A rational local energy for a hindered plane rotor

(a) A plane rotor has H = −d²/dθ² + V with V = −cos θ + (1/4) cos 2θ, on 2π-periodic functions and in units of its rotational constant. E₀ is its lowest energy among states odd in θ. Bound E₀ by Barta's inequality, with a polynomial factor in the positive function, and by a trial state.
(b) As in (a), with V = −cos θ + (1/2) cos 2θ.
(c) As in (a), with V = −cos θ + cos 2θ.

Bounds are rounded outwards (lower ones down, upper ones up). Gaps and percentages come from the rounded numbers as printed.

(a) Writing ψ = f(θ) sin θ turns H into −∇² + V on f, where ∇²f = f″ + 2f′ cot θ, with weight sin²θ, and V gains the constant 1. With c = cos θ ∈ [−1, 1] and the constant 1 included, V = c²/2 − c + 3/4.

If f > 0 and U = Hf/f, the energy of any gf is ∫f²(g′² + Ug²) with the same weight, so E₀ ≥ inf U.

Take f = 1 + c/3. Then
  f′ = −(1/3) sin θ
  ∇²f = −c
  U = (c³/6 + c²/6 + c/4 + 3/4)/(1 + c/3)
  (c + 3)(U − 3/4) = c³/2 + c²/2 = (1/2)c²(c + 1) ≥ 0
so E₀ ≥ 3/4 = 0.75.

Upper bound, from that function. Averaging over the normalized measure, ⟨cⁿ⁺²⟩/⟨cⁿ⟩ = (n + 1)/(n + 4) and odd moments vanish, so ⟨c²⟩ = 1/4 and ⟨c⁴⟩ = 1/8. Then
  norm = ⟨c²/9 + 2c/3 + 1⟩ = 1/36 + 1 = 37/36
  kinetic = ⟨−c²/9 + 1/9⟩ = −1/36 + 1/9 = 1/12
  potential = ⟨c⁴/18 + 2c³/9 − c²/12 − c/2 + 3/4⟩ = 1/144 − 1/48 + 3/4 = 53/72
and E₀ ≤ (1/12 + 53/72)/(37/36) = 59/74 < 0.7973.

So 0.7500 ≤ E₀ ≤ 0.7973, a gap of 3.1% of the height above the bottom of the well (1.55). Numerically (uncertified) E₀ ≈ 0.79665. On the same scale the lower bound misses it by 3.0%, and the upper by 0.042%.

(b) With c = cos θ ∈ [−1, 1] and the constant 1 included, V = c² − c + 1/2.

Take f = 1 + c/3. Then
  f′ = −(1/3) sin θ
  ∇²f = −c
  U = (c³/3 + 2c²/3 + c/6 + 1/2)/(1 + c/3)
  (c + 3)(U − 1/2) = c³ + 2c² = c²(c + 2) ≥ 0
so E₀ ≥ 1/2 = 0.5.

Take f = 1 + c/4 − c²/12. Then
  f′ = (c/6 − 1/4) sin θ
  ∇²f = 2c²/3 − 3c/4 − 1/6
  U = (−c⁴/12 + c³/3 + c²/24 − c/8 + 2/3)/(1 + c/4 − c²/12)
  (−c² + 3c + 12)(U − 7/12) = −c⁴ + 4c³ + 13c²/12 − 13c/4 + 1 = (c − 1/2)²(c + 1)(4 − c) + c²/3 ≥ 0
so E₀ ≥ 7/12 > 0.5833.

Upper bound, from the last function. Averaging over the normalized measure, ⟨cⁿ⁺²⟩/⟨cⁿ⟩ = (n + 1)/(n + 4) and odd moments vanish, so ⟨c²⟩ = 1/4, ⟨c⁴⟩ = 1/8 and ⟨c⁶⟩ = 5/64. Then
  norm = ⟨c⁴/144 − c³/24 − 5c²/48 + c/2 + 1⟩ = 1/1152 − 5/192 + 1 = 1123/1152
  kinetic = ⟨−c⁴/36 + c³/12 − 5c²/144 − c/12 + 1/16⟩ = −1/288 − 5/576 + 1/16 = 29/576
  potential = ⟨c⁶/144 − 7c⁵/144 − 17c⁴/288 + 7c³/12 + 43c²/96 − 3c/4 + 1/2⟩ = 5/9216 − 17/2304 + 43/384 + 1/2 = 1859/3072
and E₀ ≤ (29/576 + 1859/3072)/(1123/1152) = 6041/8984 < 0.6725.

So 0.5833 ≤ E₀ ≤ 0.6725, a gap of 6.3% of the height above the bottom of the well (1.42). Numerically (uncertified) E₀ ≈ 0.67105. On the same scale the lower bounds 0.5000 and 0.5833 miss it by 12% and 6.2%, and the upper by 0.10%.

(c) With c = cos θ ∈ [−1, 1] and the constant 1 included, V = 2c² − c.

Take f = 1 + c/3. Then
  f′ = −(1/3) sin θ
  ∇²f = −c
  U = (2c³/3 + 5c²/3)/(1 + c/3)
  (c + 3)U = 2c³ + 5c² = c²(2c + 5) ≥ 0
so E₀ ≥ 0.

Take f = 1 + 3c/16 − 3c²/16. Then
  f′ = (3c/8 − 3/16) sin θ
  ∇²f = 3c²/2 − 9c/16 − 3/8
  U = (−3c⁴/8 + 9c³/16 + 5c²/16 − 7c/16 + 3/8)/(1 + 3c/16 − 3c²/16)
  (−3c² + 3c + 16)(U − 1/4) = −6c⁴ + 9c³ + 23c²/4 − 31c/4 + 2 = (c − 5/12)²[(c + 1)(10 − 6c) + 1/8] + (31/128 − c/144) ≥ 0
so E₀ ≥ 1/4 = 0.25.

Upper bound, from the last function. Averaging over the normalized measure, ⟨cⁿ⁺²⟩/⟨cⁿ⟩ = (n + 1)/(n + 4) and odd moments vanish, so ⟨c²⟩ = 1/4, ⟨c⁴⟩ = 1/8 and ⟨c⁶⟩ = 5/64. Then
  norm = ⟨9c⁴/256 − 9c³/128 − 87c²/256 + 3c/8 + 1⟩ = 9/2048 − 87/1024 + 1 = 1883/2048
  kinetic = ⟨−9c⁴/64 + 9c³/64 + 27c²/256 − 9c/64 + 9/256⟩ = −9/512 + 27/1024 + 9/256 = 45/1024
  potential = ⟨9c⁶/128 − 45c⁵/256 − 39c⁴/64 + 279c³/256 + 13c²/8 − c⟩ = 45/8192 − 39/512 + 13/32 = 2749/8192
and E₀ ≤ (45/1024 + 2749/8192)/(1883/2048) = 3109/7532 < 0.413.

So 0.250 ≤ E₀ ≤ 0.413, a gap of 11% of the height above the bottom of the well (1.53). Numerically (uncertified) E₀ ≈ 0.4081. On the same scale the lower bounds 0.000 and 0.250 miss it by 27% and 10%, and the upper by 0.32%.